Raising a lower bound with T1 and T2 operators, a few at a time: 6 electrons in 6 orbitals of the molecule CC=NF with its C1–C2–N–F dihedral at 95°

The molecule C₂H₄FN (SMILES CC=NF, with its heavy atoms numbered from the left), turned about its C2–N bond so that the dihedral C1–C2–N–F is 95° (from 180°). Bond lengths in Å: C1–C2 1.48; C2–N 1.26; C2–H8 1.09. We keep 6 electrons in 6 localized RHF/cc-pVDZ orbitals, and freeze the other 26. Filled in the mean field: 1 = σ(C1–C2), 2 = σ(C2–H8), 3 = π(C2–N). Empty: 4 = π*(C2–N), 5 = σ*(C2–H8), 6 = σ*(C1–C2).

Let a_p and b_p remove an up and a down electron from orbital p, and E_pq = a_p†a_q + b_p†b_q. Then H = Σ h_pq E_pq + ½ Σ (pq|rs) (E_pq E_rs − δ_qr E_ps) is defined by these rounded integrals, with h_pq = h_qp and (pq|rs) = (qp|rs) = (rs|pq). Any others are set to zero. That can drop small repulsion integrals, apart from their mean field, which we add to h. With that and the rounding, this H is only a model of the active space. Energies are in millihartree.
h11 = −2997, h22 = −2928, h33 = −2350, h44 = −2391, h55 = −2017, h66 = −1965, h12 = −147, h13 = 93, h14 = 13, h15 = −7, h16 = 325, h23 = −29, h24 = −11, h25 = −326, h26 = 28, h34 = −230, h35 = −53, h36 = −29, h45 = 42, h46 = 55, h56 = −4
(11|11) = 722, (11|22) = 409, (11|33) = 339, (11|44) = 452, (11|55) = 414, (11|66) = 641, (22|22) = 713, (22|33) = 337, (22|44) = 449, (22|55) = 640, (22|66) = 407, (33|33) = 562, (33|44) = 471, (33|55) = 348, (33|66) = 338, (44|44) = 530, (44|55) = 447, (44|66) = 444, (55|55) = 630, (55|66) = 412, (66|66) = 624
(12|12) = 14, (13|13) = 10, (14|14) = 28, (15|15) = 19, (16|16) = 150, (23|23) = 11, (24|24) = 35, (25|25) = 152, (26|26) = 19, (34|34) = 121, (35|35) = 13, (36|36) = 10, (45|45) = 26, (46|46) = 26, (56|56) = 22
(11|12) = 14, (11|14) = −13, (11|15) = −15, (11|16) = −19, (11|25) = 98, (11|26) = −33, (11|34) = 87, (11|35) = 19, (11|36) = 21, (22|12) = 18, (22|15) = 31, (22|16) = −97, (22|23) = −12, (22|24) = 11, (22|25) = 17, (22|34) = 87, (22|35) = 19, (22|45) = −11, (33|13) = −12, (33|15) = −13, (33|16) = −63, (33|23) = 11, (33|25) = 63, (33|26) = 12, (33|34) = −88, (33|35) = −22, (33|36) = −13, (33|45) = 18, (33|46) = 19, (33|56) = 31, (44|12) = 12, (44|16) = −99, (44|25) = 105, (44|34) = 33, (44|46) = 10, (44|56) = 18, (55|12) = 11, (55|15) = 21, (55|16) = −102, (55|34) = 76, (55|35) = 20, (66|15) = −15, (66|25) = 100, (66|26) = −25, (66|34) = 79, (66|35) = 15, (66|36) = 19
(12|15) = 13, (12|16) = −14, (12|25) = 13, (12|26) = −13, (12|56) = −12, (13|14) = 13, (13|46) = −13, (14|24) = 17, (14|36) = −12, (14|45) = 11, (14|46) = −24, (15|26) = −10, (15|56) = −17, (16|25) = −41, (16|34) = −28, (16|56) = −12, (23|24) = 16, (23|45) = 13, (24|35) = 12, (24|45) = 24, (24|46) = −14, (25|34) = 31, (25|56) = 13, (26|56) = 16, (34|35) = 20, (34|36) = 18, (34|45) = −14, (36|46) = 10

E₀ is the lowest energy of this finite-basis H for 6 electrons with total spin 0. ⟨H⟩ is linear in the moments γ_pq = ⟨E_pq⟩ and Γ(pq|rs) = ⟨E_pq E_rs⟩ − δ_qr γ_ps, the spin-free one- and two-electron reduced density matrices (RDMs). As H is real, we can take the state to be real, with γ_pq = γ_qp and Γ(pq|rs) = Γ(rs|pq) = Γ(qp|sr). Minimizing ⟨H⟩ over all values of the moments that meet a chosen set of necessary conditions is a semidefinite program, and gives a lower bound (the variational 2-RDM method, or bootstrap).

Our operators are the excitations E_pq, the triplet excitations M_pq = √6 b_p†a_q, the singlet pairs S_pq = b_q a_p + b_p a_q, the triplet pairs T_pq = √6 a_q a_p, the hole pairs S† and T†, and c_p = √2 a_p and c†. The square roots only clear fractions. Averaging a state over all directions of its spin leaves γ and Γ unchanged, so we always do so, for trial states too. Then γ and Γ determine the averages of our operators' products, through ⟨a_p†a_q⟩ = γ_pq/2, ⟨a_p†b_r†b_s a_q⟩ = [2Γ(pq|rs) + Γ(ps|rq)]/6 and ⟨a_p†a_r†a_s a_q⟩ = [Γ(pq|rs) − Γ(ps|rq)]/6, and the same with a and b exchanged.

The N-representability conditions that we impose are:
- Sum rules, two for the number of electrons and one for the total spin: Σ γ_pp = 6, Σ_r Γ(pq|rr) = 5γ_pq and Σ_r Γ(pr|rq) = −γ_pq.
- The square O†O has ⟨O†O⟩ ≥ 0 for every real combination O of the operators in a chosen basis, so that their moment matrix ⟨A†B⟩ is positive semidefinite. It has a block for each type of operator, and the constant 1 counts as type E. Complete blocks give the P (S, T), Q (S†, T†) and G (E, M) conditions.

For a cubic operator O, the three-body terms cancel in the anticommutator {O†, O} = O†O + OO†, which we take as its square. So ⟨{O†, O}⟩ ≥ 0 is one more condition on the same moments (Erdahl). Cubic operators in the basis get blocks of their own, with entries ⟨{A†, B}⟩. The blocks Ec and Ma hold the products E_pq c_r (spin 1/2) and M_pq a_r (spin 3/2), and if complete they give the T2 condition. Sc and Ta hold S_pq c_r (spin 1/2) and T_pq a_r (spin 3/2), and give T1. Not all are independent, as S_pq c_r + S_qr c_p + S_rp c_q = 0.

This H is small enough to diagonalize, so we do that first. To make a trial state, we take the main kets of the exact lowest state, and optimize and round their amplitudes. This trial state, which we don't normalize, gives an upper bound. In its kets, pq creates the singlet pair a_p†b_q† + a_q†b_p†, and pp creates a_p†b_p†.
ψ = 1000|11 22 33⟩ − 195|11 22 44⟩ − 84|11 33 55⟩ − 77|22 33 66⟩ + 63|11 22 34⟩ + 29|13 22 44⟩ − 20|11 33 44⟩ − 20|13 22 46⟩ + 19|11 23 45⟩ + 18|16 25 33⟩ − 18|22 33 44⟩ + 17|11 44 55⟩ − 16|11 23 44⟩ + 16|22 44 66⟩ − 11|11 22 45⟩ + 9|12 33 44⟩ + 9|14 22 33⟩ + 8|15 26 33⟩ + 8|22 33 46⟩ − 7|11 22 35⟩ − 7|11 22 36⟩ + 7|11 25 44⟩ − 7|11 33 66⟩ − 7|22 33 55⟩ + 7|33 55 66⟩ − 6|11 24 33⟩ − 6|11 34 55⟩ − 6|22 34 66⟩ + 5|11 33 45⟩ − 5|12 33 66⟩ + 5|13 22 66⟩ − 5|16 22 44⟩ − 4|11 25 34⟩ − 4|12 33 55⟩ − 4|15 22 33⟩ − 4|16 25 44⟩ − 3|11 22 55⟩ − 3|11 22 66⟩ − 3|11 25 33⟩ − 3|13 44 55⟩ + 3|16 22 33⟩ − 2|11 23 55⟩ − 2|11 23 56⟩ + 2|11 26 33⟩ + 2|12 33 45⟩ + 2|13 46 55⟩ + 2|15 22 44⟩ − 2|15 26 44⟩ + 2|16 22 34⟩ − 2|23 45 66⟩ + 2|33 44 55⟩ + 2|33 44 66⟩ − 2|44 55 66⟩ + |11 23 46⟩ + |11 35 44⟩ + |11 44 66⟩ + |12 33 46⟩ − |12 34 56⟩ − |15 33 44⟩ + |15 33 66⟩ + |22 44 55⟩ + |23 44 66⟩ + |26 33 44⟩ − |26 33 55⟩
Its energy is U ≈ −10339.227, and its correlation energy, counted from its first ket, is 56. The orbitals hold 1.98, 1.98, 1.91, 0.09, 0.02 and 0.02 electrons. By the gap we mean U minus the lower bound, and by a gain or loss a rise or fall of the lower bound. We also use E₀ to judge our progress and decide when to stop.

We start with every linear and quadratic operator in the basis. The bound is then −10345.02.

At each step we look for single operators or small groups that would rule out the current minimizer, and shortlist them, mainly by cheap estimates that use ψ. We try each candidate by solving again, and keep the one that raises the bound most per operator. Those that we show or work through are picked afterwards: the winner, and a sample that favours large gains and violations. Choices are made before rounding, and ties or very near ties are broken arbitrarily. Gains, losses and computed bounds follow from the rounded gaps, so a very small gain or loss shows as zero. Moments, matrix entries, weights and other diagnostics are each rounded from unrounded values, so they can disagree in the last digits, or show as zero when small. Numbers are computed in floating point unless they are called proved. Proved bounds are rounded outwards, and the windows between them come from the printed numbers, as do percentages. By the minimizer we mean the optimal moments, taken near their analytic centre if they aren't unique.

If a square averages to −v at the minimizer, forcing it up to zero should raise the bound by about kv²/2, where k is its stiffness. A new operator often gains more than that, since it allows other squares too. One extra solve gives the stiffness of every square: 1/k = gᵀ(∇²Φ)⁻¹g, where g is the gradient of that average with respect to the independent moments, and Φ = −μ Σ log det is the interior-point solver's barrier, summed over the blocks and scalar inequalities, at the central path's point with μ = gap/200.

Step 1. The gap is 5.79. We try 32 candidates, and show 11.
(a) The minimizer has Γ(55|66) = 0.006 (0.001 in ψ) and Γ(15|51) = −0.0183 (−0.0171 in ψ; coefficient 19 in ⟨H⟩, counting every term with this moment). For A = E51c6,
⟨{A†, A}⟩ = 2γ55 + Γ(11|66) + 2Γ(15|51) − Γ(55|66) = −0.0007
So O = A has ⟨{O†, O}⟩ = −0.00070, against 0.0029 in ψ.
Adding E51c6 would give the enlarged matrix the lowest eigenvalue −0.00072, whose eigenvector's square has stiffness 6700, which suggests a gain of less than 0.01. It gains 0.01.
(b) The minimizer has Γ(66|66) = 0.017 (0.012 in ψ) and Γ(13|46) = 0.031 (0.023 in ψ; coefficient −26 in ⟨H⟩). For A = M61a6 and B = M43a6,
⟨{A†, A}⟩ = 3γ66 − Γ(11|66) − 2Γ(16|61) − 3Γ(66|66) = 0.0019
⟨{A†, B}⟩ = −2Γ(13|46) − Γ(16|43) = −0.047, ⟨{B†, B}⟩ = 3γ44 − 2Γ(33|44) + Γ(33|66) − Γ(34|43) − Γ(36|63) − 2Γ(44|66) − Γ(46|64) = 0.27
So O = A + 0.2B has ⟨{O†, O}⟩ = −0.0061, against 0.0033 in ψ.
Adding M43a6 and M61a6 would give eigenvalue −0.0062 and stiffness 11000, so we expect 0.21. They gain 0.24, though neither helps alone.
Gains from other candidates: E62c5 → 0.00; M43a4, M43a5 and M52a5 → 0.31; M43a5 and M52a5 → 0.23; S15c2 → 0.00; S26c1 → 0.01; T13a6 → 0.01; T14a6 → 0.00; T15a6, T34a5 and T34a6 → 0.07; T24a5 → 0.01.
We keep M43a6 and M61a6.

The dual solution is a certificate: it writes ⟨H⟩ as the bound plus nonnegative terms, such as weighted squares. A term's slack is its value in ψ, so the slacks add up to the gap and show where the bound, or ψ, falls short. In a tight certificate, an operator's square can therefore have a large weight only if the operator nearly annihilates ψ. A certificate's split into squares isn't unique, so squares that we quote in different places can come from different splits.

Step 2. The gap is 5.55. We try 50 candidates, and show 9.
Terms with most slack, taking at most one from each block: the square of E45 + 0.54 E32 − 0.52 E23 − 1.39 + … with weight 44 has 0.7; the square of M44 − 0.98 M22 − 0.59 M11 + 0.42 M46 + … with weight 18 has 0.5; the square of S22† + 0.99 S12† + 0.81 S11† + 0.35 S34† + … with weight 38 has 0.28.
The off-diagonal moments that lower the minimizer's energy most, relative to ψ, are Γ(25|25) = −0.183 (−0.167 in ψ; coefficient 152 in ⟨H⟩), Γ(16|16) = −0.169 (−0.153 in ψ; coefficient 150 in ⟨H⟩), Γ(14|24) = −0.051 (−0.017 in ψ; coefficient 34 in ⟨H⟩) and γ34 = 0.0980 (0.0956 in ψ; coefficient −460 in ⟨H⟩).
The minimizer has Γ(33|33) = 1.890 (1.900 in ψ) and γ44 = 0.098 (0.090 in ψ). For A = S33c4, B = S12c4 and C = S11c4,
⟨{A†, A}⟩ = 8 − 8γ33 − 4γ44 + 4Γ(33|33) + 4Γ(33|44) = 0.004
⟨{A†, B}⟩ = 4Γ(13|23) = 0.044, ⟨{B†, B}⟩ = 4 − 2γ11 − 2γ22 − 2γ44 + 2Γ(11|22) + Γ(11|44) + 2Γ(12|21) + Γ(22|44) = 0.17
⟨{A†, C}⟩ = 4Γ(13|13) = 0.035, ⟨{B†, C}⟩ = −4γ12 + 4Γ(11|12) + 2Γ(12|44) = 0.00, ⟨{C†, C}⟩ = 8 − 8γ11 − 4γ44 + 4Γ(11|11) + 4Γ(11|44) = 0.40
So O = A − 0.2B − 0.1C has ⟨{O†, O}⟩ = −0.010, against 0.0089 in ψ.
Adding S11c4, S12c4 and S33c4 would give eigenvalue −0.010 and stiffness 1500, so we expect 0.08. They gain 0.11, though none of them helps alone.
Other candidates:
add | lowest eigenvector of the enlarged matrix | eigenvalue −v | eigenvector's square in ψ | k | kv²/2 | gain
M21a2 | 0.9 M61a6 − 0.5 M21a2 + 0.1 M43a6 | −0.0029 | 0.0028 | 12000 | 0.05 | 0.11
M33a6 | M61a6 + 0.2 M43a6 + 0.1 M33a6 | −0.00026 | 0.0019 | 67000 | <0.01 | 0.01
M41a4 | M61a6 + 0.2 M43a6 − 0.1 M41a4 | −0.00054 | 0.0027 | 62000 | 0.01 | 0.03
M43a5, M52a5 | M52a5 − 0.2 M43a5 − 0.03 M61a6 + … | −0.0064 | 0.0031 | 9300 | 0.19 | 0.28
M43a4, M43a5, M52a5 | 0.9 M52a5 − 0.3 M43a4 − 0.2 M43a5 − 0.05 M61a6 + … | −0.0073 | 0.0029 | 9600 | 0.26 | 0.42
M51a6 | 0.9 M61a6 + 0.5 M51a6 + 0.1 M43a6 | −0.0011 | 0.0024 | 12000 | 0.01 | 0.02
S12c4, S33c4 | S33c4 − 0.2 S12c4 | −0.0070 | 0.012 | 1400 | 0.03 | 0.05
T12a5, T12a6, T23a4 | 0.7 T12a5 − 0.5 T23a4 − 0.5 T12a6 | −0.0048 | 0.0014 | 5400 | 0.06 | 0.07
We keep M43a5 and M52a5. The new certificate has M43a5 in the square of M61a6 − 0.97 M52a5 + 0.15 M43a6 + 0.14 M43a5, with weight 82, and its cross terms with M43a5 supply 23 of the coefficient 62 of Γ(25|43) in ⟨H⟩.

Step 3. The gap is 5.27. We try 48 candidates, and show 10.
(a) The minimizer has Γ(55|55) = 0.0169 (0.0142 in ψ) and Γ(44|44) = 0.086 (0.078 in ψ). For A = M52a5, B = M43a4 and C = M43a5,
⟨{A†, A}⟩ = 3γ55 − Γ(22|55) − 2Γ(25|52) − 3Γ(55|55) = 0.0056
⟨{A†, B}⟩ = 0, ⟨{B†, B}⟩ = 3γ44 − Γ(33|44) − 2Γ(34|43) − 3Γ(44|44) = 0.0066
⟨{A†, C}⟩ = −2Γ(23|45) − Γ(25|43) = 0.0383, ⟨{B†, C}⟩ = Γ(33|45) − Γ(34|53) − 3Γ(44|45) = −0.0212, ⟨{C†, C}⟩ = 3γ44 − 2Γ(33|44) + Γ(33|55) − Γ(34|43) − Γ(35|53) − 2Γ(44|55) − Γ(45|54) = 0.270
So O = A − 0.5B − 0.2C has ⟨{O†, O}⟩ = −0.0015, against 0.0042 in ψ.
Adding M43a4 would give eigenvalue −0.0015 and stiffness 46000, so we expect 0.05. It gains 0.14.
(b) The minimizer has γ66 = 0.0179 (0.0151 in ψ). For A = T13a6 and B = T23a5,
⟨{A†, A}⟩ = 6 − 3γ11 − 3γ33 − 3γ66 + Γ(11|33) + Γ(11|66) − Γ(13|31) − Γ(16|61) + Γ(33|66) − Γ(36|63) = −0.0005
⟨{A†, B}⟩ = Γ(12|65) − Γ(15|62) = 0.0009, ⟨{B†, B}⟩ = 6 − 3γ22 − 3γ33 − 3γ55 + Γ(22|33) + Γ(22|55) − Γ(23|32) − Γ(25|52) + Γ(33|55) − Γ(35|53) = −0.0003
So O = A − 0.9B has ⟨{O†, O}⟩ = −0.0024, against 0.00035 in ψ.
Adding T13a6 and T23a5 would give eigenvalue −0.0013 and stiffness 29000, so we expect 0.02. They gain 0.04, and separately they gain 0.00 and 0.00.
(c) The minimizer has Γ(33|33) = 1.890 (1.900 in ψ) and γ44 = 0.097 (0.090 in ψ). For A = S33c4, B = S12c4 and C = S22c4,
⟨{A†, A}⟩ = 8 − 8γ33 − 4γ44 + 4Γ(33|33) + 4Γ(33|44) = 0.004
⟨{A†, B}⟩ = 4Γ(13|23) = 0.040, ⟨{B†, B}⟩ = 4 − 2γ11 − 2γ22 − 2γ44 + 2Γ(11|22) + Γ(11|44) + 2Γ(12|21) + Γ(22|44) = 0.17
⟨{A†, C}⟩ = 4Γ(23|23) = 0.045, ⟨{B†, C}⟩ = −4γ12 + 4Γ(12|22) + 2Γ(12|44) = 0.00, ⟨{C†, C}⟩ = 8 − 8γ22 − 4γ44 + 4Γ(22|22) + 4Γ(22|44) = 0.41
So O = A − 0.2B − 0.1C has ⟨{O†, O}⟩ = −0.010, against 0.0086 in ψ.
Adding S12c4, S22c4 and S33c4 would give eigenvalue −0.010 and stiffness 1500, so we expect 0.08. They gain 0.10, though none of them helps alone.
Gains from other candidates: M11a3 and M53a5 → 0.11; M21a2 → 0.07; M22a4 and M43a4 → 0.18; M51a6 → 0.05; M62a5 → 0.03; S11c4, S12c4 and S33c4 → 0.09; T14a6 and T24a5 → 0.04.
We keep M43a4, which takes two electrons from π(C2–N) and π*(C2–N) and puts one into π*(C2–N).

Step 4. The gap is 5.13. We try 32 candidates, and show 12.
(a) The minimizer has Γ(44|44) = 0.087 (0.078 in ψ) and Γ(66|66) = 0.0148 (0.0121 in ψ). For A = M61a6, B = M43a4, C = M43a6 and D = M61a4,
⟨{A†, A}⟩ = 3γ66 − Γ(11|66) − 2Γ(16|61) − 3Γ(66|66) = 0.0067
⟨{A†, B}⟩ = 0, ⟨{B†, B}⟩ = 3γ44 − Γ(33|44) − 2Γ(34|43) − 3Γ(44|44) = 0.0071
⟨{A†, C}⟩ = −2Γ(13|46) − Γ(16|43) = −0.0419, ⟨{B†, C}⟩ = Γ(33|46) − Γ(34|63) − 3Γ(44|46) = −0.0008, ⟨{C†, C}⟩ = 3γ44 − 2Γ(33|44) + Γ(33|66) − Γ(34|43) − Γ(36|63) − 2Γ(44|66) − Γ(46|64) = 0.272
⟨{A†, D}⟩ = Γ(11|46) − Γ(14|61) − 3Γ(46|66) = −0.0146, ⟨{B†, D}⟩ = −2Γ(13|46) − Γ(16|43) = −0.0419, ⟨{C†, D}⟩ = 0, ⟨{D†, D}⟩ = 3γ66 + Γ(11|44) − 2Γ(11|66) − Γ(14|41) − Γ(16|61) − 2Γ(44|66) − Γ(46|64) = 0.303
So O = A + 0.7B + 0.2C + 0.14D has ⟨{O†, O}⟩ = −0.0023, against 0.0066 in ψ.
Adding M61a4 would give eigenvalue −0.0028 and stiffness 17000, so we expect 0.07. It gains 0.23.
(b) The minimizer has Γ(33|33) = 1.888 (1.900 in ψ) and γ44 = 0.099 (0.090 in ψ). For A = S33c4, B = S12c4 and C = S22c4,
⟨{A†, A}⟩ = 8 − 8γ33 − 4γ44 + 4Γ(33|33) + 4Γ(33|44) = 0.002
⟨{A†, B}⟩ = 4Γ(13|23) = 0.041, ⟨{B†, B}⟩ = 4 − 2γ11 − 2γ22 − 2γ44 + 2Γ(11|22) + Γ(11|44) + 2Γ(12|21) + Γ(22|44) = 0.18
⟨{A†, C}⟩ = 4Γ(23|23) = 0.048, ⟨{B†, C}⟩ = −4γ12 + 4Γ(12|22) + 2Γ(12|44) = 0.00, ⟨{C†, C}⟩ = 8 − 8γ22 − 4γ44 + 4Γ(22|22) + 4Γ(22|44) = 0.41
So O = A − 0.2B − 0.1C has ⟨{O†, O}⟩ = −0.013, against 0.0086 in ψ.
Adding S12c4, S22c4 and S33c4 would give eigenvalue −0.013 and stiffness 1500, so we expect 0.13. They gain 0.13, though none of them helps alone.
Gains from other candidates: M11a4 → 0.03; M21a2 → 0.05; M22a4 → 0.04; M31a6 → 0.01; M51a5 → 0.06; M52a3 → 0.02; M55a6 → 0.01; M62a5 → 0.02; S12c4 and S33c4 → 0.04; T24a5 → 0.00.
We keep M61a4, which takes two electrons from σ(C1–C2) and π*(C2–N) and puts one into σ*(C1–C2).

Step 5. The gap is 4.90. We try 48 candidates, and show 5.
Gains from some candidates: M21a2 → 0.06; M24a5 → 0.07; S12c4, S22c4 and S33c4 → 0.11; T12a4 and T24a5 → 0.02; T14a5, T14a6 and T24a5 → 0.13.
A larger group can help where its members can't. So when progress is slow, we may also add many of a block's operators at once, and repeatedly drop those that the certificate needs least. Of the groups along the way that are small enough for one step (never over 14) and keep over 15% of the gain that the pruning starts with, we take the one that gains most per operator. Blocks that are hardly violated or lack fewer than four operators are left out. A dash means that the operators added gain too little to be worth pruning, or that pruning left no such group. In blocks Ec, Ma and Sc the pruning starts from only 64 of the missing operators.
block | lowest eigenvalue if complete | missing operators | gain from all | group left by pruning | its gain | per operator
Ec | −0.025 | 216 | 4.72 | – | – | –
Ma | −0.023 | 84 | 3.83 | M11a6, M13a4, M22a5, M23a4, M31a6, M32a5, M34a5, M34a6, M41a3, M41a4, M41a6, M42a3, M42a4, M42a5 | 1.12 | 0.080
Sc | −0.031 | 90 | 3.90 | S11c4, S11c5, S11c6, S12c6, S13c6, S22c4, S22c5, S23c5, S24c5, S33c4, S33c5, S44c6 | 0.77 | 0.064
Ta | −0.010 | 20 | 0.44 | T13a6, T23a5 | 0.08 | 0.040
We keep M11a6, M13a4, M22a5, M23a4, M31a6, M32a5, M34a5, M34a6, M41a3, M41a4, M41a6, M42a3, M42a4 and M42a5.

Step 6. The gap is 3.78. We try 31 candidates, and show 6.
Off the diagonal, the energy is lowered most by Γ(16|16) = −0.163 (−0.153 in ψ; coefficient 150 in ⟨H⟩), Γ(25|25) = −0.174 (−0.167 in ψ; coefficient 152 in ⟨H⟩) and Γ(24|24) = −0.059 (−0.038 in ψ; coefficient 35 in ⟨H⟩).
Gains from some candidates: M23a5 → 0.09; M24a5 → 0.16; M45a6 → 0.05; M51a2 → 0.04; M53a4 → 0.14; M62a6 → 0.05.
We again add many operators at once and prune them. In blocks Ec, Ma and Sc the pruning starts from only 64 of the missing operators.
block | lowest eigenvalue if complete | missing operators | gain from all | group left by pruning | its gain | per operator
Ec | −0.022 | 216 | 3.60 | – | – | –
Ma | −0.018 | 70 | 2.71 | M12a5, M13a5, M21a5, M24a5 | 0.43 | 0.11
Sc | −0.021 | 90 | 2.79 | – | – | –
Ta | −0.0093 | 20 | 0.35 | – | – | –
We keep M24a5, which takes two electrons from π*(C2–N) and σ*(C2–H8) and puts one into σ(C2–H8).

Step 7. The gap is 3.62. We try 32 candidates, and show 8.
add | eigenvector | −v | in ψ | k | kv²/2 | gain
M11a4 | 0.5 M23a4 − 0.5 M11a4 + 0.5 M13a4 + 0.3 M11a6 + … | −0.0026 | 0.0051 | 8200 | 0.03 | 0.06
M14a5 | 0.8 M42a5 − 0.3 M52a5 + 0.2 M42a4 − 0.03 M14a5 + … | −0.0035 | 0.0031 | 13000 | 0.08 | 0.15
M42a6 | 0.7 M41a6 + 0.3 M41a4 − 0.3 M42a4 − 0.2 M42a6 + … | −0.0021 | 0.0040 | 7800 | 0.02 | 0.04
M53a4 | 0.5 M41a4 − 0.5 M53a4 + 0.4 M43a4 − 0.4 M42a4 + … | −0.0054 | 0.0051 | 4200 | 0.06 | 0.08
M63a4 | 0.6 M63a4 − 0.4 M43a4 + 0.4 M42a4 + 0.3 M43a6 + … | −0.0074 | 0.0061 | 3500 | 0.10 | 0.14
S24c5, S26c5 | 0.8 S24c5 − 0.6 S26c5 | −0.0024 | 0.0033 | 3000 | 0.01 | 0.01
T12a6, T13a4, T13a6 | 0.8 T13a6 − 0.5 T12a6 + 0.4 T13a4 | −0.0047 | 0.0014 | 4400 | 0.05 | 0.06
T12a6, T13a6 | 0.9 T13a6 − 0.5 T12a6 | −0.0032 | 0.0010 | 5500 | 0.03 | 0.03
We keep M14a5, which takes two electrons from π*(C2–N) and σ*(C2–H8) and puts one into σ(C1–C2).

Step 8. The gap is 3.47. We try 31 candidates, and show 6.
Terms with most slack: the square of E22 + 0.96 E55 + 0.63 E44 − 3.2 + … with weight 147 has 0.6; the square of M11 + 0.86 M22 + 0.77 M16 − 0.55 M25 + … with weight 17 has 0.29.
add | eigenvector | −v | in ψ | k | kv²/2 | gain
M14a6 | 0.9 M41a6 + 0.3 M43a4 − 0.2 M31a6 − 0.04 M14a6 + … | −0.0045 | 0.0022 | 11000 | 0.11 | 0.18
M52a4 | 0.7 M43a4 − 0.3 M42a4 + 0.3 M41a4 − 0.1 M52a4 + … | −0.0028 | 0.0027 | 20000 | 0.08 | 0.07
M53a4 | 0.5 M41a4 − 0.5 M53a4 − 0.4 M42a4 − 0.4 M43a5 + … | −0.0051 | 0.0046 | 4800 | 0.06 | 0.10
M53a5 | 0.5 M43a4 + 0.5 M53a5 + 0.4 M42a5 + 0.2 M13a4 + … | −0.0027 | 0.0026 | 12000 | 0.04 | 0.06
M63a4 | 0.6 M63a4 − 0.4 M43a4 + 0.4 M42a4 + 0.4 M43a6 + … | −0.0078 | 0.0063 | 3400 | 0.10 | 0.14
T12a6, T13a6 | 0.9 T13a6 − 0.5 T12a6 | −0.0044 | 0.0011 | 5300 | 0.05 | 0.06
We keep M14a6, which takes two electrons from π*(C2–N) and σ*(C1–C2) and puts one into σ(C1–C2).

Step 9. The gap is 3.29. We try 31 candidates, and show 8.
add | eigenvector | −v | in ψ | k | kv²/2 | gain
M22a4 | 0.6 M13a4 + 0.4 M22a4 + 0.3 M23a4 − 0.3 M22a5 + … | −0.0029 | 0.0034 | 8100 | 0.03 | 0.05
M23a5 | 0.8 M32a5 − 0.4 M13a4 + 0.3 M22a5 + 0.1 M23a5 + … | −0.0028 | 0.0024 | 14000 | 0.05 | 0.08
M24a6 | 0.9 M41a6 − 0.3 M61a6 − 0.2 M31a6 − 0.024 M24a6 + … | −0.0029 | 0.0024 | 22000 | 0.09 | 0.15
M35a6 | 0.8 M61a6 + 0.4 M52a5 + 0.3 M31a6 − 0.013 M35a6 + … | −0.00088 | 0.0018 | 35000 | 0.01 | 0.02
M53a4 | 0.5 M53a4 − 0.5 M41a4 − 0.4 M43a4 + 0.3 M43a5 + … | −0.0054 | 0.0044 | 4400 | 0.06 | 0.12
M53a5 | 0.6 M43a4 + 0.6 M53a5 + 0.3 M42a5 + 0.3 M13a4 + … | −0.0031 | 0.0025 | 11000 | 0.05 | 0.09
M63a4 | 0.6 M43a4 − 0.6 M63a4 − 0.4 M42a4 + 0.3 M41a4 + … | −0.0060 | 0.0055 | 3800 | 0.07 | 0.11
T12a6, T13a6 | 0.8 T13a6 − 0.6 T12a6 | −0.0039 | 0.0012 | 4800 | 0.04 | 0.04
We keep M24a6, which takes two electrons from π*(C2–N) and σ*(C1–C2) and puts one into σ(C2–H8).

Step 10. The gap is 3.14. We try 31 candidates, and show 7.
Slack in each block or other part of the certificate, leaving out any that rounds to zero: E 1.59, M 0.41, S 0.20, S† 0.23, T 0.01, T† 0.08, Ma 0.62.
add | eigenvector | −v | in ψ | k | kv²/2 | gain
M22a3, M53a4, M63a4 | 0.5 M43a4 − 0.4 M63a4 + 0.3 M41a4 − 0.3 M53a4 + … | −0.0087 | 0.0046 | 3200 | 0.12 | 0.24
M22a6 | 0.5 M31a6 − 0.5 M41a6 + 0.4 M22a6 − 0.3 M52a5 + … | −0.0021 | 0.0025 | 9100 | 0.02 | 0.03
M33a6 | 0.7 M31a6 − 0.4 M33a6 − 0.3 M23a4 − 0.3 M41a6 + … | −0.0024 | 0.0034 | 6900 | 0.02 | 0.04
M52a4 | 0.8 M43a4 − 0.3 M42a4 + 0.3 M41a4 − 0.1 M52a4 + … | −0.0031 | 0.0026 | 28000 | 0.13 | 0.12
M53a4 | 0.5 M53a4 − 0.5 M43a4 − 0.5 M41a4 + 0.3 M43a5 + … | −0.0050 | 0.0045 | 4800 | 0.06 | 0.10
M63a4 | 0.6 M43a4 − 0.6 M63a4 − 0.3 M42a4 + 0.3 M41a4 + … | −0.0056 | 0.0054 | 4000 | 0.06 | 0.11
T12a5, T12a6, T13a6 | 0.7 T12a6 − 0.6 T13a6 − 0.4 T12a5 | −0.0052 | 0.0017 | 4200 | 0.06 | 0.06
We keep M52a4, which takes two electrons from σ(C2–H8) and π*(C2–N) and puts one into σ*(C2–H8). The new certificate has M52a4 in the square of M43a4 − 0.47 M42a5 − 0.38 M42a4 − 0.12 M52a4 + …, with weight 38, and its cross terms with M52a4 supply 18 of the coefficient 26 of Γ(23|45) in ⟨H⟩.

Step 11. The gap is 3.02. We try 30 candidates, and show 10.
(a) The minimizer has Γ(44|44) = 0.083 (0.078 in ψ) and Γ(33|46) = −0.011 (−0.007 in ψ; coefficient 38 in ⟨H⟩). For A = M43a4, B = M63a4, C = M52a4 and D = M14a6,
⟨{A†, A}⟩ = 3γ44 − Γ(33|44) − 2Γ(34|43) − 3Γ(44|44) = 0.01196
⟨{A†, B}⟩ = 3γ46 − 2Γ(33|46) − Γ(34|63) − 3Γ(44|46) = 0.00918, ⟨{B†, B}⟩ = 3γ66 + Γ(33|44) − 2Γ(33|66) − Γ(34|43) − Γ(36|63) − 2Γ(44|66) − Γ(46|64) = 0.0164
⟨{A†, C}⟩ = −2Γ(23|45) − Γ(25|43) = 0.0341, ⟨{B†, C}⟩ = −2Γ(23|65) − Γ(25|63) = −0.0037, ⟨{C†, C}⟩ = 3γ55 + Γ(22|44) − 2Γ(22|55) − Γ(24|42) − Γ(25|52) − 2Γ(44|55) − Γ(45|54) = 0.303
⟨{A†, D}⟩ = 2Γ(14|36) + Γ(16|34) = 0.128, ⟨{B†, D}⟩ = 3Γ(16|36) = −0.034, ⟨{C†, D}⟩ = 2Γ(15|26) + Γ(16|25) = 0.05, ⟨{D†, D}⟩ = 3γ11 − 2Γ(11|44) − 2Γ(11|66) − Γ(14|41) − Γ(16|61) + Γ(44|66) − Γ(46|64) = 5.68
So O = A − 0.6B − 0.1C − 0.03D has ⟨{O†, O}⟩ = −0.00088, against 0.0058 in ψ.
Adding M63a4 would give eigenvalue −0.0055 and stiffness 4500, so we expect 0.07. It gains 0.13.
(b) The minimizer has γ66 = 0.0172 (0.0151 in ψ) and Γ(11|23) = 0.020 (0.014 in ψ; coefficient 0 in ⟨H⟩). For A = T13a6 and B = T12a6,
⟨{A†, A}⟩ = 6 − 3γ11 − 3γ33 − 3γ66 + Γ(11|33) + Γ(11|66) − Γ(13|31) − Γ(16|61) + Γ(33|66) − Γ(36|63) = −0.001
⟨{A†, B}⟩ = −3γ23 + Γ(11|23) − Γ(12|31) + Γ(23|66) − Γ(26|63) = 0.0048, ⟨{B†, B}⟩ = 6 − 3γ11 − 3γ22 − 3γ66 + Γ(11|22) + Γ(11|66) − Γ(12|21) − Γ(16|61) + Γ(22|66) − Γ(26|62) = 0.001
So O = A − 0.8B has ⟨{O†, O}⟩ = −0.0080, against 0.0022 in ψ.
Adding T12a6 and T13a6 would give eigenvalue −0.0047 and stiffness 4300, so we expect 0.05. They gain 0.05, and separately they gain 0.00 and 0.00.
Gains from other candidates: M23a5 → 0.05; M31a5 → 0.03; M32a4 → 0.03; M44a5 → 0.03; M53a4 → 0.07; M53a4, M54a5 and M63a4 → 0.24; M62a6 → 0.06; M63a6 → 0.06.
We keep M63a4, which takes two electrons from π(C2–N) and π*(C2–N) and puts one into σ*(C1–C2). Since M63a4 takes an electron from the nearly empty π*(C2–N), and its adjoint takes an electron from the nearly empty σ*(C1–C2), both nearly annihilate ψ, and its square averages to only 0.014 there. The new certificate has M63a4 in the square of M43a4 − 0.95 M42a5 + 0.75 M41a6 − 0.39 M63a4 + …, with weight 27, and its cross terms with M63a4 supply 21 of the coefficient 36 of Γ(34|63) in ⟨H⟩.

Step 12. The gap is 2.894. We try 30 candidates, and show 7.
add | eigenvector | −v | in ψ | k | kv²/2 | gain
M11a4 | 0.5 M11a4 − 0.5 M13a4 − 0.5 M23a4 − 0.2 M61a6 + … | −0.0034 | 0.0033 | 6400 | 0.037 | 0.071
M22a4 | 0.5 M13a4 + 0.5 M22a4 + 0.4 M23a4 − 0.4 M32a5 + … | −0.0032 | 0.0027 | 6300 | 0.032 | 0.058
M22a4, M53a4, M54a5 | 0.6 M54a5 − 0.4 M13a4 + 0.4 M53a4 − 0.3 M43a4 + … | −0.0071 | 0.0029 | 5000 | 0.13 | 0.275
M22a4, M54a5 | 0.6 M54a5 − 0.5 M13a4 − 0.4 M22a4 − 0.3 M23a4 + … | −0.0049 | 0.0020 | 8400 | 0.10 | 0.189
M45a6 | 0.9 M41a6 − 0.2 M31a6 + 0.2 M42a5 − 0.07 M45a6 + … | −0.0013 | 0.0023 | 28000 | 0.024 | 0.055
M53a4 | 0.5 M43a4 + 0.5 M41a4 − 0.4 M53a4 + 0.3 M13a4 + … | −0.0032 | 0.0038 | 5100 | 0.026 | 0.067
T12a5, T23a5 | 0.7 T23a5 − 0.7 T12a5 | −0.0053 | 0.0014 | 4100 | 0.058 | 0.058
We keep M22a4 and M54a5. The new certificate has M22a4 in the square of M41a6 − 0.79 M52a5 + 0.72 M54a5 − 0.6 M22a4 + …, with weight 26.

Step 13. The gap is 2.705. We try 31 candidates, and show 7.
Off the diagonal, the energy is lowered most by Γ(16|16) = −0.162 (−0.153 in ψ; coefficient 150 in ⟨H⟩), Γ(25|25) = −0.174 (−0.167 in ψ; coefficient 152 in ⟨H⟩) and Γ(11|26) = 0.017 (0.007 in ψ; coefficient −66 in ⟨H⟩).
add | eigenvector | −v | in ψ | k | kv²/2 | gain
M11a5, M12a5, M21a5 | 0.6 M12a5 + 0.4 M22a5 + 0.4 M11a5 − 0.3 M32a5 + … | −0.0059 | 0.0034 | 5800 | 0.10 | 0.175
M21a5 | 0.5 M52a5 + 0.4 M13a4 − 0.4 M31a6 − 0.1 M21a5 + … | −0.00074 | 0.0017 | 36000 | 0.010 | 0.022
M31a5 | 0.7 M32a5 − 0.4 M23a4 − 0.3 M31a6 + 0.2 M31a5 + … | −0.0013 | 0.0027 | 15000 | 0.013 | 0.026
M45a6 | 0.9 M41a6 − 0.2 M31a6 + 0.2 M52a5 − 0.08 M45a6 + … | −0.0018 | 0.0028 | 21000 | 0.034 | 0.069
M53a4 | 0.5 M43a4 − 0.5 M53a4 + 0.4 M41a4 − 0.3 M54a5 + … | −0.0034 | 0.0033 | 5700 | 0.033 | 0.086
M61a5, M62a6 | 0.7 M62a6 − 0.4 M52a5 + 0.4 M42a4 − 0.2 M32a5 + … | −0.0048 | 0.0017 | 7600 | 0.088 | 0.143
M62a6 | 0.6 M42a4 + 0.5 M62a6 − 0.3 M41a4 + 0.3 M43a5 + … | −0.0028 | 0.0024 | 11000 | 0.043 | 0.051
We keep M53a4, which takes two electrons from π(C2–N) and π*(C2–N) and puts one into σ*(C2–H8). Since M53a4 takes an electron from the nearly empty π*(C2–N), and its adjoint takes an electron from the nearly empty σ*(C2–H8), both nearly annihilate ψ, and its square averages to only 0.015 there.

Step 14. The gap is 2.619. We try 50 candidates, and show 8.
add | eigenvector | −v | in ψ | k | kv²/2 | gain
M11a2, M21a2 | 0.6 M21a2 + 0.5 M11a2 − 0.4 M41a4 + 0.4 M42a4 + … | −0.0047 | 0.0051 | 5400 | 0.060 | 0.077
M22a6, M44a6 | 0.5 M44a6 − 0.4 M42a4 − 0.3 M22a6 − 0.3 M43a5 + … | −0.0037 | 0.0037 | 4800 | 0.033 | 0.085
M45a6 | 0.9 M41a6 + 0.2 M61a6 + 0.2 M42a5 − 0.07 M45a6 + … | −0.0013 | 0.0023 | 29000 | 0.025 | 0.052
M51a5, M52a6 | 0.6 M51a5 − 0.5 M61a6 + 0.4 M41a4 + 0.3 M52a5 + … | −0.0037 | 0.0015 | 9900 | 0.068 | 0.136
M51a6 | 0.6 M51a6 + 0.5 M61a6 − 0.4 M31a6 + 0.3 M41a4 + … | −0.0015 | 0.0020 | 7500 | 0.008 | 0.018
M62a6 | 0.6 M42a4 + 0.5 M62a6 − 0.3 M41a4 + 0.3 M43a5 + … | −0.0025 | 0.0022 | 11000 | 0.034 | 0.048
S14c5, S24c5 | 0.9 S24c5 + 0.3 S14c5 | −0.0021 | 0.0045 | 5900 | 0.013 | 0.015
T12a5, T12a6, T13a6 | 0.8 T12a6 − 0.6 T12a5 − 0.4 T13a6 | −0.0044 | 0.0022 | 3800 | 0.037 | 0.043
We keep M51a5 and M52a6.

Step 15. The gap is 2.483. We try 49 candidates, and show 10.
Terms with most slack: the square of E22 + 0.98 E55 + 0.61 E33 − 3.17 + … with weight 177 has 0.6; the square of M42a5 − 0.55 M52a5 + 0.51 M61a6 − 0.44 M41a4 + … with weight 44 has 0.17; the square of M11 + 0.92 M16 + 0.89 M22 + 0.81 M33 + … with weight 16 has 0.15.
add | eigenvector | −v | in ψ | k | kv²/2 | gain
M11a2, M21a2, M44a6 | 0.5 M21a2 + 0.5 M42a4 + 0.4 M11a2 − 0.3 M44a6 + … | −0.0053 | 0.0048 | 5500 | 0.077 | 0.096
M11a4 | 0.4 M11a4 + 0.4 M31a6 − 0.4 M41a6 − 0.4 M43a4 + … | −0.0013 | 0.0021 | 11000 | 0.009 | 0.024
M12a6, M21a6, M22a6 | 0.6 M21a6 + 0.4 M22a6 + 0.4 M11a6 + 0.3 M31a6 + … | −0.0058 | 0.0036 | 7400 | 0.12 | 0.183
M21a6, M22a6 | 0.5 M21a6 + 0.4 M22a6 + 0.4 M31a6 + 0.4 M11a6 + … | −0.0041 | 0.0026 | 8000 | 0.067 | 0.103
M25a6 | 0.5 M52a5 + 0.4 M51a5 − 0.4 M61a6 + 0.02 M25a6 + … | −0.00091 | 0.0023 | 40000 | 0.017 | 0.044
M31a5 | 0.6 M32a5 − 0.3 M23a4 − 0.3 M22a4 + 0.2 M31a5 + … | −0.0017 | 0.0033 | 14000 | 0.020 | 0.045
M44a6 | 0.6 M44a6 − 0.5 M42a4 − 0.3 M43a5 − 0.2 M53a4 + … | −0.0033 | 0.0042 | 3900 | 0.021 | 0.042
M51a6 | 0.6 M51a6 + 0.4 M61a6 − 0.4 M51a5 + 0.3 M43a6 + … | −0.0030 | 0.0017 | 5700 | 0.026 | 0.047
T13a6, T23a6 | T13a6 − 0.2 T23a6 | −0.0015 | 0.0019 | 6400 | 0.007 | 0.009
T24a5, T34a5, T34a6 | 0.7 T34a5 + 0.6 T24a5 + 0.5 T34a6 | −0.0028 | 0.0018 | 4900 | 0.019 | 0.020
We keep M12a6, M21a6 and M22a6.

Step 16. The gap is 2.300. We try 32 candidates, and show 12.
(a) The minimizer has γ44 = 0.095 (0.090 in ψ) and γ55 = 0.0192 (0.0175 in ψ). For A = T24a5, B = T14a5 and C = T12a4,
⟨{A†, A}⟩ = 6 − 3γ22 − 3γ44 − 3γ55 + Γ(22|44) + Γ(22|55) − Γ(24|42) − Γ(25|52) + Γ(44|55) − Γ(45|54) = −0.0004
⟨{A†, B}⟩ = −3γ12 + Γ(12|44) + Γ(12|55) − Γ(14|42) − Γ(15|52) = −0.0081, ⟨{B†, B}⟩ = 6 − 3γ11 − 3γ44 − 3γ55 + Γ(11|44) + Γ(11|55) − Γ(14|41) − Γ(15|51) + Γ(44|55) − Γ(45|54) = 0.038
⟨{A†, C}⟩ = −3γ15 − Γ(12|25) − Γ(14|45) + Γ(15|22) + Γ(15|44) = −0.018, ⟨{B†, C}⟩ = 3γ25 − Γ(11|25) + Γ(12|51) + Γ(24|45) − Γ(25|44) = 0.010, ⟨{C†, C}⟩ = 6 − 3γ11 − 3γ22 − 3γ44 + Γ(11|22) + Γ(11|44) − Γ(12|21) − Γ(14|41) + Γ(22|44) − Γ(24|42) = 0.25
So O = A + 0.2B + 0.1C has ⟨{O†, O}⟩ = −0.0028, against 0.0039 in ψ.
Adding T12a4, T14a5 and T24a5 would give eigenvalue −0.0031 and stiffness 6000, so we expect 0.029. They gain 0.028, and separately they gain 0.000, 0.000 and 0.001.
(b) The minimizer has Γ(11|35) = −0.036 (−0.029 in ψ; coefficient 38 in ⟨H⟩) and Γ(55|66) = 0.007 (0.001 in ψ). For A = M51a6, B = M31a6 and C = M61a6,
⟨{A†, A}⟩ = 3γ55 − 2Γ(11|55) + Γ(11|66) − Γ(15|51) − Γ(16|61) − 2Γ(55|66) − Γ(56|65) = 0.0027
⟨{A†, B}⟩ = 3γ35 − 2Γ(11|35) − Γ(13|51) − 2Γ(35|66) − Γ(36|65) = 0.0044, ⟨{B†, B}⟩ = 3γ33 − 2Γ(11|33) + Γ(11|66) − Γ(13|31) − Γ(16|61) − 2Γ(33|66) − Γ(36|63) = 0.0043
⟨{A†, C}⟩ = 3γ56 − 2Γ(11|56) − Γ(15|61) − 3Γ(56|66) = −0.0014, ⟨{B†, C}⟩ = 3γ36 − 2Γ(11|36) − Γ(13|61) − 3Γ(36|66) = 0.0017, ⟨{C†, C}⟩ = 3γ66 − Γ(11|66) − 2Γ(16|61) − 3Γ(66|66) = 0.007
So O = A − 0.8B + 0.3C has ⟨{O†, O}⟩ = −0.0026, against 0.0065 in ψ.
Adding M51a6 would give eigenvalue −0.0043 and stiffness 5500, so we expect 0.051. It gains 0.074.
Gains from other candidates: M13a6 → 0.019; M21a2 → 0.022; M21a2 and M32a3 → 0.062; M32a3 → 0.029; M44a6 → 0.029; M45a6 → 0.062; M51a4 → 0.020; M62a5 → 0.030; M62a6 → 0.040; M64a6 → 0.018.
We keep M51a6, which takes two electrons from σ(C1–C2) and σ*(C1–C2) and puts one into σ*(C2–H8).

In tables, O combines the new operators, and perhaps some already in the basis, so that its square has a negative average at the minimizer.

Steps 17 to 26, showing only what we keep:
step | gap | add | O | ⟨{O†, O}⟩ | in ψ | gain
17 | 2.226 | M11a5, M33a5 | M11a5 + 0.9 M33a5 + 0.8 M22a5 − 0.2 M12a6 + 0.2 M63a4 + 0.06 M34a5 | −0.0014 | 0.0025 | 0.123
18 | 2.103 | M11a4 | (no short one found with round coefficients and a sizeable violation) | – | – | 0.046
19 | 2.057 | M62a5 | M62a5 − 0.7 M32a5 + 0.4 M22a4 + 0.4 M52a5 + 0.14 M52a6 + 0.01 M42a3 | −0.0011 | 0.0063 | 0.046
20 | 2.011 | M33a6 | (no short one found with round coefficients and a sizeable violation) | – | – | 0.058
21 | 1.953 | M42a6 | M41a6 − 0.15 M42a6 + 0.1 M41a4 − 0.035 M34a6 − 0.02 M14a6 − 0.01 M24a6 | −0.00041 | 0.0014 | 0.050
22 | 1.903 | M52a3 | (no short one found with round coefficients and a sizeable violation) | – | – | 0.040
23 | 1.863 | M23a6 | M21a6 − 0.3 M23a4 − 0.3 M31a6 + 0.2 M12a6 + 0.2 M22a6 − 0.17 M23a6 | −0.00063 | 0.0047 | 0.040
24 | 1.823 | M45a6 | M41a6 + 0.13 M41a4 − 0.05 M45a6 − 0.033 M34a6 − 0.022 M14a6 − 0.012 M24a6 | −0.00016 | 0.0015 | 0.037
25 | 1.786 | M62a6 | (no short one found with round coefficients and a sizeable violation) | – | – | 0.032
26 | 1.754 | M32a4 | (no short one found with round coefficients and a sizeable violation) | – | – | 0.037

At steps 12 and 18 we also tried adding many operators at once and pruning them, but got no better small group. At step 1 we also tried adding many operators at once and pruning them. Along the way we also measured M43a4, M43a5, M43a6, M52a5 and M61a6 together, which would have gained 0.66. That is more per operator than our choice, but we passed them over for gaining too little in all. At step 25 we also tried adding many operators at once and pruning them. Along the way we also measured M12a5, M13a5 and M53a5 together, which would have gained 0.097. That is more per operator than our choice, but we passed them over for gaining too little in all. With 46 operators added, the bound is −10340.944 and the gap is 1.717. We stop here to keep the program small.

To judge what completing one block would gain, we can add up kv²/2 over the negative eigenvectors that it would have at the last minimizer:
block | lowest eigenvalue | Σ kv²/2 | gain
Ec | −0.012 | 3.3 | 1.538
Ma | −0.0069 | 0.53 | 0.643
Sc | −0.0075 | 0.88 | 0.886
Ta | −0.0039 | 0.12 | 0.087
Completing every cubic block would leave a gap of 0.177.

A cheaper search takes the candidate with the highest score per operator at each step, without trying the others. Let −v be the lowest eigenvalue that the candidate's block would have at the minimizer, and s the average in ψ of that eigenvector's square. To offset the factors √6, we divide the violations in blocks Ma and Ta by 1.5 before comparing them. From the same start, each score picks up to 20 operators, and stops sooner if it finds no candidate that fits. These are its picks, and the gap after each:
By the violation v: M43a5 and M52a5 → 5.56; S12c4, S23c4 and S33c4 → 5.46; S22c4 → 5.39; S13c4 → 5.30; S23c5 → 5.19; S24c5 → 5.07; S34c5 → 4.95; S25c4 → 4.89; S35c4 → 4.86; S44c5 → 4.83; S22c5 → 4.75; S11c5 → 4.67; S12c6 → 4.51; S12c5 → 4.43; S16c4 → 4.39; S22c6 → 4.30; S26c5 → 4.28.
By the relative violation v/(v + s): T13a6 → 5.78; T23a5 → 5.66; T12a5 → 5.65; T23a6 → 5.63; T13a5 → 5.61; T13a4 → 5.55; T12a6 → 5.53; T23a4 → 5.42; T14a6 → 5.39; T12a4 → 5.32; T24a5 → 5.26; M43a5 and M52a5 → 5.10; M62a6 → 5.05; M53a5 → 5.00; M43a6 and M61a6 → 4.69; M34a6 → 4.61; M51a6 → 4.56; M21a2 → 4.53.
By their product v²/(v + s): M43a5 and M52a5 → 5.56; S12c4, S23c4 and S33c4 → 5.46; S36c4, S44c1 and S46c3 → 5.36; S13c4 → 5.31; S22c4 → 5.22; S23c5 → 5.13; S24c5 → 5.02; S34c5 → 4.90; S36c1 → 4.80; S26c1 → 4.74; S11c4 → 4.65; S35c2 → 4.59; S44c5 → 4.53; S35c4 → 4.49; S22c5 → 4.36.
By the estimate kv²/2, capped at gap × v/(v + s): M43a5 and M52a5 → 5.56; M43a6 and M61a6 → 5.27; M43a4 → 5.13; M61a4 → 4.90; S12c4, S13c4, S22c4 and S33c4 → 4.69; S23c5, S24c5 and S34c5 → 4.44; M34a6 → 4.35; S11c4 → 4.28; S55c4 → 4.24; S44c5 → 4.17; S22c5 → 4.07; T13a6 → 4.01; M51a5 → 3.95.
The search above, which also added many operators at once and pruned them, left 3.78 after 20 operators.

The sum-of-squares certificate for the conditions that we chose, rounded to rational numbers and verified in exact arithmetic, proves E₀ ≥ −10340.945. These are some of its main squares:
weight | operator | slack
80 | M42a5 − 0.45 M32a5 + 0.4 M31a6 − 0.38 M41a6 + … | 0.10
69 | M52a5 + 0.45 M22a5 − 0.3 M43a5 + 0.28 M11a5 + … | 0.08
68 | M61a6 + 0.34 M43a6 + 0.25 M21a6 + 0.23 M62a5 + … | 0.15
61 | M41a6 + 0.32 M41a4 − 0.28 M31a6 + 0.15 M33a6 + … | 0.09
31 | M43a4 + 0.39 M11a5 + 0.36 M33a5 + 0.3 M22a5 + … | 0.05
28 | M22a5 − 0.7 M23a4 + 0.7 M21a6 + 0.52 M42a4 + … | 0.09

With the trial state, we have proved −10340.945 ≤ E₀ ≤ −10339.226, a window of 1.719, or 3.1% of ψ's correlation energy. Our earlier diagonalization gave E₀ ≈ −10339.356, so the lower bound is off by 1.589 and the upper by 0.130.